Delsarte–Yudin bounds for 36 pure states on ℂP² with the soft-core repulsion 1/(1 + (r/0.6)³)

N = 36 pure states of a system with 3 levels act as classical particles. Unit vectors x and y have the distance r = √(1 − |⟨x,y⟩|²). The energy E sums 1/(1 + (r/0.6)³) over all 630 pairs, and E₀ is its minimum. Particles may coincide.

Bounds are rounded outwards (lower ones down, upper ones up). Gaps and the slack on the trial come from the printed bounds.

Write 1/(1 + (r/0.6)³) as f(t), with t = |⟨x,y⟩|². The zonal polynomials of ℂP² are P₁ = (3t − 1)/2, P₂ = (10t² − 8t + 1)/3, P₃ = (35t³ − 45t² + 15t − 1)/4, P₄ = (126t⁴ − 224t³ + 126t² − 24t + 1)/5, P₅ = (462t⁵ − 1050t⁴ + 840t³ − 280t² + 35t − 1)/6, … By the addition theorem, each structure factor S_k = 1 + (1/18) Σ_pairs P_k(t) is a sum of squares. For h = Σ c_k P_k,
E = 648 c₀ − 18 h(1) + Σ_pairs (f − h) + 18 Σ_(k≥1) c_k S_k,
so E₀ ≥ 648 c₀ − 18 h(1) if h ≤ f and c₁, c₂, … ≥ 0. Numerically f = 0.323 + 0.421 P₁ + 0.248 P₂ + 0.0778 P₃ − 0.00487 P₄ − 0.0245 P₅ − 0.0194 P₆ + … The negative P₄ term rules out h = f.

Linear programs find h, and interval arithmetic proves h ≤ f. The dual optimum (uncertified) gives a particle w partners at each contact point t, and its first negative S_k shows the least degree worth trying next.
degree | t (w) with w ≥ 0.01 | f(t) | lower bound | next S_k ≤ −0.002 (k ≤ 20) | seconds
1 | 0.314 (35) | 0.275 | 173.6 | S₂ = −5.1 | 0.05
2 | 0 (10.8), 0.455 (24.2) | 0.178, 0.349 | 186.57 | S₃ = −2.9 | 0.05
3 | 0.075 (14.3), 0.464 (20.2), 1 (0.58) | 0.195, 0.355, 1 | 189.399 | S₆ = −0.45 | 0.06
6 | 0 (1.9), 0.085 (12.2), 0.459 (20.3), 1 (0.62) | 0.178, 0.198, 0.352, 1 | 189.415 | – | 0.06

The best of 300 descents has, numerically, the same distances around every particle. Its pairs lie at t = 0.060 (×18), 0.105 (×144), 0.126 (×72), 0.138 (×72), 0.202 (×36), 0.470 (×36), 0.527 (×144), 0.545 (×36), 0.597 (×72), where f = 0.1915, 0.2033, 0.2092, 0.2127, 0.2326, 0.3591, 0.3994, 0.4131, 0.4575 (at the unrounded t). Its S_k start 0, 0, 2.1×10⁻⁵, 0.18, 3.2, 0.32. Its verified energy gives 189.415 ≤ E₀ ≤ 189.709. Random positions average 203.71, so the correlation energy (the amount that the upper bound saves) is 14.00. Relative to the correlation energy, the gap is 115% at degree 1, 22% at 2, 2.2% at 3 and 2.1% at 6.

A short certificate is exactly
h = 0.320059 + 0.40385 P₁ + 0.21959 P₂ + 0.0565 P₃,
with h ≤ f proved on 24 subintervals. It has h(1) = 0.999999 against f(1) = 1, so E₀ ≥ 189.398. Its slack on the trial is 0.311. From unrounded values, the S_k supply under 0.1% of that. The table shares out the rest, assigning the trial's pairs to the nearest local minimum of f − h.
t | P₁, P₂, P₃ | f | h | pairs | share of slack
0.075 | −0.388, 0.152, −0.028 | 0.195363 | 0.195362 | 342 | 14.1%
0.464 | 0.196, −0.186, −0.058 | 0.355020 | 0.355018 | 288 | 85.9%
1 | 1, 1, 1 | 1.000000 | 0.999999 | 0 | 0%

The same h gives E₀ ≥ 0.1600295N² − 0.4999995N for every N.
N | lower | trial's sites × occupancy | upper
34 | 167.994 | 34×1 | 168.301
35 | 178.536 | 35×1 | 178.859
36 | 189.398 | 36×1 | 189.709
37 | 200.580 | 37×1 | 200.997
38 | 212.082 | 2×2 + 34×1 | 212.589